19 free fermions in an undecomino

· A B C ·
· D E F G
H I J K ·

A to K are unit squares. Spinless fermions fill the lowest 19 levels λₙ of the continuum −∇² in their union, which has hard walls. Bound each level and the total energy. Which level is sin πx sin πy?

Bounds are rounded outwards (lower ones down, upper ones up). Gaps and percentages come from the printed bounds.

With area 11, the Li–Yau bound on the sum is 2π×19²/11 ≥ 206.2. Cutting the region into rectangles, and freeing each side that isn't entirely wall, lowers every level. A rectangle's levels are π² times the sum of (half-waves/length)² along x and y:

piece | size | hard on | levels/π²
ABCDEF | 3×2 | left, top | (1/6)² + (1/4)² = 13/144; (1/2)² + (1/4)² = 5/16; (1/6)² + (3/4)² = 85/144; (5/6)² + (1/4)² = 109/144; (1/2)² + (3/4)² = 13/16; (5/6)² + (3/4)² = 181/144; (7/6)² + (1/4)² = 205/144; (1/6)² + (5/4)² = 229/144; (1/2)² + (5/4)² = 29/16; (7/6)² + (3/4)² = 277/144; (5/6)² + (5/4)² = 325/144; (3/2)² + (1/4)² = 37/16; too high: (3/2)² + (3/4)² = 45/16
G | 1×1 | right, bottom, top | (1/2)² + 1 = 5/4; too high: (3/2)² + 1 = 13/4
HIJK | 4×1 | left, right, bottom | (1/4)² + (1/2)² = 5/16; (1/2)² + (1/2)² = 1/2; (3/4)² + (1/2)² = 13/16; 1 + (1/2)² = 5/4; (5/4)² + (1/2)² = 29/16; (1/4)² + (3/2)² = 37/16; too high: (1/2)² + (3/2)² = 5/2

Hard partitions raise every level:

piece | size | levels/π²
ABCDEFIJK | 3×3 | (1/3)² + (1/3)² = 2/9; (1/3)² + (2/3)² = 5/9; (2/3)² + (1/3)² = 5/9; (2/3)² + (2/3)² = 8/9; (1/3)² + 1 = 10/9; 1 + (1/3)² = 10/9; (2/3)² + 1 = 13/9; 1 + (2/3)² = 13/9; (1/3)² + (4/3)² = 17/9; (4/3)² + (1/3)² = 17/9; 1 + 1 = 2; (2/3)² + (4/3)² = 20/9; (4/3)² + (2/3)² = 20/9; 1 + (4/3)² = 25/9; (4/3)² + 1 = 25/9; (1/3)² + (5/3)² = 26/9; (5/3)² + (1/3)² = 26/9; too high: (2/3)² + (5/3)² = 29/9
G, H | 1×1 | 1 + 1 = 2; too high: 1 + 2² = 5

Crouzeix–Raviart levels μₙ on triangles of diameter at most h give 1/λₙ ≤ 1/μₙ + (0.1893h)² (Liu). This proves λ₂₁ ≥ 31, which lets the Lehmann–Goerisch method turn 20 piecewise polynomial Ritz functions into lower bounds. Level by level, there are four lower bounds and two upper ones:

n | ≥ cut | ≥ enclosing 5×3 box | ≥ Liu | ≥ Lehmann | ≤ Ritz | ≤ partitioned
1 | 0.89 | 1.49 | 2.08 | 2.09091 | 2.09093 | 2.20
2 | 3.08 | 2.67 | 4.96 | 4.98968 | 4.98970 | 5.49
3 | 3.08 | 4.64 | 5.40 | 5.42094 | 5.42095 | 5.49
4 | 4.93 | 4.78 | 8.27 | 8.32106 | 8.32108 | 8.78
5 | 5.82 | 5.96 | 9.37 | 9.44941 | 9.44944 | 10.97
6 | 7.47 | 7.41 | 10.67 | 10.73428 | 10.73429 | 10.97
7 | 8.01 | 7.93 | 12.31 | 12.39727 | 12.39730 | 14.26
8 | 8.01 | 10.26 | 13.35 | 13.43933 | 13.43935 | 14.26
9 | 12.33 | 10.70 | 14.45 | 14.55043 | 14.55046 | 18.65
10 | 12.33 | 10.96 | 15.78 | 15.88721 | 15.88724 | 18.65
11 | 12.40 | 11.44 | 18.44 | 18.60475 | 18.60478 | 19.74
12 | 14.05 | 13.42 | 18.69 | 18.85836 | 18.85839 | 19.74
13 | 15.69 | 14.25 | 19.60 | 19.73920 | 19.73921 | 19.74
14 | 17.88 | 15.30 | 21.11 | 21.33528 | 21.33541 | 21.94
15 | 17.88 | 16.18 | 21.55 | 21.74574 | 21.74580 | 21.94
16 | 18.98 | 17.94 | 24.60 | 24.86561 | 24.86590 | 27.42
17 | 22.27 | 18.59 | 26.48 | 26.77356 | 26.77426 | 27.42
18 | 22.82 | 19.12 | 27.33 | 27.65364 | 27.65452 | 28.52
19 | 22.82 | 19.73 | 28.07 | 28.45637 | 28.45691 | 28.52

Below, bracketing sums the cut and partitioned columns, and the finer Liu row and the last row sum theirs. The other rows are separate runs. Rows with a polynomial degree use Lehmann–Goerisch and Ritz, on meshes that are plain or graded towards the re-entrant corners. Liu's totals are compared with the last upper bound.

method | size | total ≥ | total ≤ | gap/upper | time
bracketing | 3 and 3 pieces | 230 | 325 | 29% | –
Liu, h = 0.35 | 496 edges | 269.1 | – | 12% | 80 ms
Liu, h = 0.088 | 8320 edges | 302.5 | – | 0.92% | 1.7 s
degree 2 | 145 functions | no bound, as Ritz value 20 is 31.16 | 317.8 | – | 10 ms
degree 3 | 349 functions | 300.6 | 306.1 | 1.8% | 40 ms
degree 3, graded | 655 functions | 303.0 | 305.8 | 0.92% | 70 ms
degree 5, graded | 2761 functions | 305.3130 | 305.3160 | 0.00098% | 0.3 s

The function sin πx sin πy vanishes on every grid line, so 2π² = 19.739… is an exact level. Only the enclosure of λ₁₃ contains it, so it is that level, and simple. It has 11 nodal domains, where Courant's theorem allows 13.